Bounding an observable with 2-RDM conditions: one B–N π bond and one C–N π bond of the molecule C=NBC

The molecule C₂H₆BN (SMILES C=NBC, with its heavy atoms numbered from the left). Its heavy atoms lie in the xy plane. Bond lengths in Å: C1–N 1.24; N–B 1.34. We keep 4 electrons in 4 localized RHF/6-31G orbitals, and freeze the other 26. Filled in the mean field: 1 = π(C1–N), 2 = πz(N–B). Empty: 3 = π*(C1–N), 4 = πz*(N–B).

H = Σ h_pq E_pq + ½ Σ (pq|rs)(E_pq E_rs − δ_qr E_ps), where E_pq = a_p†a_q + b_p†b_q, and a and b annihilate up and down electrons. Our bounds are for this finite model, defined by these rounded integrals, with h_pq = h_qp, (pq|rs) = (qp|rs) = (rs|pq) and all others zero. All energies are in millihartree.
h11 = −1876, h22 = −1928, h33 = −1506, h44 = −1052, h13 = 297, h24 = −291
(11|11) = 502, (11|22) = 457, (11|33) = 506, (11|44) = 306, (22|22) = 578, (22|33) = 450, (22|44) = 400, (33|33) = 539, (33|44) = 301, (44|44) = 461
(12|12) = 18, (13|13) = 157, (14|14) = 4, (23|23) = 14, (24|24) = 85, (34|34) = 4
(11|13) = −50, (11|24) = 94, (22|13) = −131, (22|24) = 110, (33|13) = −23, (33|24) = 96, (44|13) = −81, (44|24) = −21
(12|14) = 7, (12|23) = −14, (12|34) = −7, (13|24) = −36, (14|23) = −7, (14|34) = −4, (23|34) = 7

We want two-sided bounds on A = E42, the one-electron density matrix element between πz(N–B) and πz*(N–B), in the lowest singlet. Which conditions matter for it? The variational 2-RDM (two-electron reduced density matrix) lower bound, or bootstrap, is a semidefinite program. Its unknowns are the one- and two-body moments (expectation values), and it minimizes ⟨H⟩ under conditions that the true state meets. The moments that it finds, the minimizer, need not be those of any state. They can be taken real, and averaged over spin rotations and the changes of orbitals' signs that leave H unchanged. We start with the sum rules ⟨N⟩ = 4, ⟨E_pq N⟩ = 4⟨E_pq⟩ and ⟨S²⟩ = 0, and with ⟨O†O⟩ ≥ 0 for every O that removes two electrons (the P condition), adds two (Q) or moves one (G). To bound A, we minimize ⟨A⟩ or ⟨−A⟩ instead, with the ceiling ⟨H⟩ ≤ −4777.30, which is just above the energy of CI with a fixed number of electrons in each group of orbitals (2 in {1,3}, 2 in {2,4}). We build several such CI states with the help of the exact eigenvector, and pick one with a small error. At each step we try further conditions, going on to larger ones, up to a limit, if none gains much. We shortlist them by their results, and from that list keep the cheapest that narrows the range at least three quarters as much as the best. Tables also give the gain in the energy bound.

For orbital 1, say, α1 = a1†a1, β1 = b1†b1, α1′ = 1 − α1, n1 = E11, m1 = 2 − n1, S1 is its spin, and z1, s1 and d1 project on zero, single and double occupation. A configuration lists the number of electrons in each orbital. We compare with a trial state, here the lowest singlet eigenvector, at −4777.456. Its main configurations, with their weights rounded down, are 2200 95.2%, 0220 3.6%, 2002 0.66%, 1111 0.28%, 2101 0.11%, 0022 0.02%. Numbers are computed in floating point unless they are called proved. Proved bounds are rounded outwards. Unproved energies and gains can be off by 1 in their last digit, as we round them so that they add up. Working uses the printed numbers, an expectation value given without working uses the unrounded moments, and a 0 may be a small number rounded.

The trial state has ⟨A⟩ = −0.0420. Adding λA to H, made Hermitian, would change its energy by λ⟨A⟩ − ½χλ² to second order, with χ = 1.77 per hartree. So actual states with a small extra energy g can shift ⟨A⟩ by about √(2χg). P, Q and G bound the energy by −4778.525, which is g = 1.225 below the ceiling, and that suggests a range of ±0.0659. Diagonalizing H + λA for all λ shows that actual singlet states within that g shift it by −0.0650 and +0.0666 at most.

Step 1. The range is −0.1088 to 0.0220, a width of 0.1308. We always look at the end that is further from the trial state's value. Here that is the lower end, the minimizer of ⟨A⟩. We show a few of the moments, rounded, in units of 10⁻⁴. We mostly pick ones that differ a lot from the trial state's, or that A or a test below depends on.
moment | meaning | trial state | minimizer
d3 | π*(C1–N) doubly occupied | 368 | 378
n4 | electrons in πz*(N–B) | 181 | 285
m1m2 | holes in π(C1–N) times holes in πz(N–B) | 43 | 126
m2n4 | holes in πz(N–B) times electrons in πz*(N–B) | 322 | 475
S2·S3 | spin correlation of πz(N–B) and π*(C1–N) | 7 | 15
S2·S4 | spin correlation of πz(N–B) and πz*(N–B) | −24 | −72
E42 | an electron from πz(N–B) to πz*(N–B) | −420 | −1088
Against the trial state, the minimizer changes the terms of H that move no electrons by +5.82. Among the others, it saves most on moving an electron from πz(N–B) to πz*(N–B) (−2.02), then a pair from πz(N–B) to πz*(N–B) (−1.65), then two electrons from π(C1–N) and πz(N–B) to π*(C1–N) and πz*(N–B) (−1.25).

In the first two steps we search separately for broken equations ⟨[H, E_pq]⟩ = 0, and may reserve a numbered test for one of them, even if other kinds of test promise more. To find the other numbered tests, we scan thousands of simple inequalities at the minimizer, and pick a few that it breaks, favouring short ones with a large estimated gain.

(1) An eigenstate's energy doesn't change to first order when πz(N–B) is rotated into πz*(N–B), so ⟨[H, E42]⟩ = 0. We write out the commutator's largest terms, with the moments as plain numbers, and add the others last.
⟨[H, E42]⟩ = ⟨580 E42 − 131 E42² + 185 n3 − 181 m1 + 50 E31E42 − 110 m2 + 65.5 m2n4 + …⟩ = 580(−0.1088) − 131(−0.1854) + 185(0.0779) − 181(0.0776) + 50(0.1063) − 110(0.0289) + 65.5(0.0475) + (−4.1) ≈ −37.3, which is impossible.

Erdahl's T2 condition is ⟨O†O + OO†⟩ ≥ 0 for any sum O of products of a creator followed by two annihilators. The three-body terms cancel.
(2) This tests the amplitude for moving two electrons from πz(N–B) and π*(C1–N) to π(C1–N) and πz*(N–B) with the T2 operators u = a1†a2a4, v = b3†a4b4 and w = b2†b1a4, writing (u,v) for ⟨u†v + vu†⟩.
(u,u) = ⟨α1′α2α4 + α1α2′α4′⟩ = ⟨½ m2 − ¼ m1m2 + ¼ m1n4 − ¼ m2n4 − ⅓ S1·S2 − ⅓ S1·S4 + ⅓ S2·S4⟩ = ½(289) − ¼(126) + ¼(120) − ¼(475) − ⅓(−15) − ⅓(10) + ⅓(−72) ≈ 1.9
(v,v) = ⟨β3′α4β4 + β3α4′β4′⟩ = ⟨½ n3 + d4 − ½ n3n4⟩ = ½(779) + 91 − ½(127) = 417
(w,w) = ⟨β1β2′α4 + β1′β2α4′⟩ = ⟨½ m1 − ¼ m1m2 − ¼ m1n4 + ¼ m2n4 − ⅓ S1·S2 − ⅓ S1·S4 + ⅓ S2·S4⟩ = ½(776) − ¼(126) − ¼(120) + ¼(475) − ⅓(−15) − ⅓(10) + ⅓(−72) ≈ 423
(u,v) = ⟨−a1†b4†b3a2⟩ = ⟨−⅓ E12E43 − ⅙ E42E13⟩ = −⅓(370) − ⅙(−315) ≈ −71
(u,w) = ⟨a2†b2†b1a1⟩ = ⟨½ E21²⟩ = ½(78) = 39
(v,w) = ⟨−b2†b4†b3b1⟩ = ⟨−⅙ E21E43 + ⅙ E41E23⟩ = −⅙(23) + ⅙(22) ≈ −0.2
For O = 13u + 2v − w, (O,O) = 169(1.9) + 4(417) + 423 + 52(−71) − 26(39) − 4(−0.2) ≈ −2293, which is impossible. The trial state gives 424.

(3) The spin of πz(N–B) can couple to π*(C1–N) only while that holds one electron, and S2·S3 is −¾ in a singlet and ¼ in a triplet. So S2·S3 ≤ ¼ s3.
⟨¼ s3 − S2·S3⟩ = ¼(22) − 15 = −9.5, which is impossible. The trial state gives 0.5.

T1 is like T2, but for products of three annihilators. Braces limit O to some orbitals. Three sets in braces give the orbitals for each of O's three factors. Doublet or quartet limits O to that spin. We can ask that a few orbitals have a positive reduced density matrix, with only the electron numbers and spins that the other orbitals can complete. Its higher moments are new unknowns, shared with any other condition on those orbitals. The Brillouin conditions are ⟨[H, E_pq]⟩ = 0, which holds in any eigenstate.
A condition's cost is its number of Lagrange multipliers: one for an equation or inequality, and r(r + 1)/2 for each spin block with r rows, which makes 424 for P, Q and G.
To search for good orbitals for a type of condition, we estimate the gains of many choices for the end that we look at, solve with up to three of the most promising, and list the best for that end. Other candidates may just take the orbitals of a numbered test. In all we solve with 14 conditions, and list 8.
condition | cost | energy gain | least ⟨A⟩ | greatest ⟨A⟩ | width
(1) alone | 1 | 0.000 | −0.0649 | −0.0238 | 0.0411
T1 on {2,4} | 3 | 0.037 | −0.1080 | 0.0212 | 0.1292
quartet T2 on {2,4} | 3 | 0.000 | −0.1088 | 0.0220 | 0.1308
Brillouin conditions | 6 | 0.000 | −0.0617 | −0.0273 | 0.0344
(3) for every choice of orbitals | 12 | 0.066 | −0.1069 | 0.0203 | 0.1272
density matrix of {2,3} | 15 | 0.066 | −0.1069 | 0.0203 | 0.1272
T1 on {1}{2,3}{1,2,3} | 22 | 0.279 | −0.1010 | 0.0143 | 0.1153
(2) for every choice of orbitals | 24 | 0.433 | −0.0947 | 0.0109 | 0.1056
The Brillouin conditions close 0% of the energy gap, but 74% of the range. We keep (1) alone.

Step 2. We look at the lower end, the minimizer of ⟨A⟩.
moment | meaning | trial state | minimizer
n4 | electrons in πz*(N–B) | 181 | 333
S2·S3 | spin correlation of πz(N–B) and π*(C1–N) | 7 | 17
E31 | an electron from π(C1–N) to π*(C1–N) | 91 | −215
E42 | an electron from πz(N–B) to πz*(N–B) | −420 | −649
E42² | a pair from πz(N–B) to πz*(N–B) | −1660 | −2283
With K = n3 + n4 electrons excited, ⟨K(K − 1)⟩/⟨K⟩ would be 1 for double excitations alone. It is 1.02 in the trial state and 1.19 in the minimizer, whose excitations come in larger bunches.

(4) An eigenstate's energy doesn't change to first order when π(C1–N) is rotated into π*(C1–N), so ⟨[H, E31]⟩ = 0.
⟨[H, E31]⟩ = ⟨678 E31 + 27 E31² − 130 E42 + 248 m2 − 158 n4 + 51 m1 − 100 z1 + …⟩ = 678(−0.0215) + 27(−0.3749) − 130(−0.0649) + 248(0.0335) − 158(0.0333) + 51(0.0772) − 100(0.0372) + (−9.61) ≈ −22.61, which is impossible.

(5) W = 2 S1·S3 − 3 S2·S3 vanishes unless π*(C1–N) has an unpaired electron. If only orbital 1 has one too, W ≥ −3/2, and if only 2 has, W ≥ −¾. If both have, W is −¼ in the quartet and ¼ ± ½√19 in the doublets. So, rounding down, W ≥ −2 s3.
⟨2 s3 + 2 S1·S3 − 3 S2·S3⟩ = 2(27) + 2(−19) − 3(17) = −35, which is impossible. The trial state gives 6.8.

T2′ extends T2 by letting each of its two squares add its own single annihilators, on any of the same orbitals, to O. The stability condition is ⟨[O†, [H, O]]⟩ ≥ 0 for every combination O of the E_pq, which keeps N and S and so can't lower the energy.
We solve with 13 conditions, and list 8.
condition | cost | energy gain | least ⟨A⟩ | greatest ⟨A⟩ | width
(4) alone | 1 | 0.000 | −0.0617 | −0.0273 | 0.0344
T1 on {2,4} | 3 | 0.037 | −0.0649 | −0.0239 | 0.0410
Brillouin conditions | 6 | 0.000 | −0.0617 | −0.0273 | 0.0344
quartet T1 | 10 | 0.000 | −0.0649 | −0.0238 | 0.0411
density matrix of {2,3} | 15 | 0.066 | −0.0643 | −0.0241 | 0.0402
density matrix of {1,2,3} | 78 | 0.587 | −0.0586 | −0.0283 | 0.0303
T2′ on {2,4}†{3}{1,3} | 108 | 0.304 | −0.0604 | −0.0247 | 0.0357
stability condition | 136 | 0.000 | −0.0649 | −0.0238 | 0.0411
We keep the density matrix of {1,2,3}.

Step 3. We look at the lower end, the minimizer of ⟨A⟩.
moment | meaning | trial state | minimizer
m2 | holes in πz(N–B) | 185 | 286
n4 | electrons in πz*(N–B) | 181 | 283
m1m2 | holes in π(C1–N) times holes in πz(N–B) | 43 | 113
E42 | an electron from πz(N–B) to πz*(N–B) | −420 | −586
E42² | a pair from πz(N–B) to πz*(N–B) | −1660 | −2103

(6) This tests the amplitude for moving two electrons from πz(N–B) and π*(C1–N) to π(C1–N) and πz*(N–B) with the T2 operators u = E21a3 and v = E43a3.
(u,u) = ⟨m1 − ½ m1m2 − ½ m1n3 + ½ m2n3 − 2 S1·S2⟩ = 772 − ½(113) − ½(1521) + ½(119) − 2(−3) = 20.5
(v,v) = ⟨½ n4 + d3 − ½ n3n4⟩ = ½(283) + 376 − ½(113) = 461
(u,v) = ⟨½ E12E43⟩ = ½(316) = 158
For O = 3u − v, (O,O) = 9(20.5) + 461 − 6(158) = −302.5, which is impossible. The trial state gives 101.

We solve with 14 conditions, and list 9.
condition | cost | energy gain | least ⟨A⟩ | greatest ⟨A⟩ | width
Brillouin conditions | 6 | 0.000 | −0.0563 | −0.0308 | 0.0255
(6) for every choice of orbitals | 24 | 0.047 | −0.0574 | −0.0283 | 0.0291
T2 on {2,4}†{3}{1,3} | 24 | 0.054 | −0.0569 | −0.0284 | 0.0285
T2 on {2,4}†{1,3}{1,3} | 39 | 0.130 | −0.0559 | −0.0291 | 0.0268
quartet T2 on {2,3,4} | 45 | 0.023 | −0.0583 | −0.0285 | 0.0298
T2′ on {1,2} | 81 | 0.000 | −0.0586 | −0.0283 | 0.0303
stability condition | 136 | 0.000 | −0.0586 | −0.0283 | 0.0303
quartet T2 on {2,3,4}†{1,3,4}{2,3,4} | 171 | 0.296 | −0.0530 | −0.0311 | 0.0219
all of T1 | 220 | 0.350 | −0.0522 | −0.0320 | 0.0202
We keep quartet T2 on {2,3,4}†{1,3,4}{2,3,4}.

Step 4. We look at the lower end, the minimizer of ⟨A⟩.
moment | meaning | trial state | minimizer
m2 | holes in πz(N–B) | 185 | 252
n4 | electrons in πz*(N–B) | 181 | 250
E42 | an electron from πz(N–B) to πz*(N–B) | −420 | −530
E42² | a pair from πz(N–B) to πz*(N–B) | −1660 | −1967
E31E42 | electrons from π(C1–N) to π*(C1–N) and from πz(N–B) to πz*(N–B) | 936 | 1027

A triangle inequality says that the probabilities of an occupation pattern on three spin orbitals and of its opposite have a nonnegative sum.
We solve with 11 conditions, and list 9.
condition | cost | energy gain | least ⟨A⟩ | greatest ⟨A⟩ | width
Brillouin conditions | 6 | 0.000 | −0.0513 | −0.0329 | 0.0184
density matrix of {2,3,4} | 78 | 0.056 | −0.0522 | −0.0319 | 0.0203
quartet T2 on {1,3}†{1,3,4}{2,3,4} | 78 | 0.045 | −0.0523 | −0.0318 | 0.0205
all triangle inequalities | 112 | 0.000 | −0.0530 | −0.0311 | 0.0219
T2 on {1,3}†{1,3}{2,4} | 172 | 0.045 | −0.0523 | −0.0318 | 0.0205
all of T1 | 220 | 0.054 | −0.0522 | −0.0320 | 0.0202
density matrices of {1,2,4}, {1,3,4} and {2,3,4} | 234 | 0.058 | −0.0521 | −0.0319 | 0.0202
T2′ on {1,3,4}†{1,4}{1,2,3} | 981 | 0.100 | −0.0514 | −0.0328 | 0.0186
all of T2 | 2380 | 0.173 | −0.0499 | −0.0343 | 0.0156
We keep all of T2.

For comparison, we add whole conditions to P, Q and G in place of ours.
condition | cost | energy gap | width | width with the Brillouin conditions too
all of T1 | 220 | 0.150 | 0.0657 | 0.0175
all of T2′ | 2928 | 0.013 | 0.0489 | 0.0131

For the conditions that we kept, the Lagrange multipliers write A and −A as constants plus terms with nonnegative expectation values (sum-of-squares certificates, too long to print). Rounding them and the trial state, checking in exact arithmetic and rounding the result outwards proves −0.0499 ≤ ⟨A⟩ ≤ −0.0343.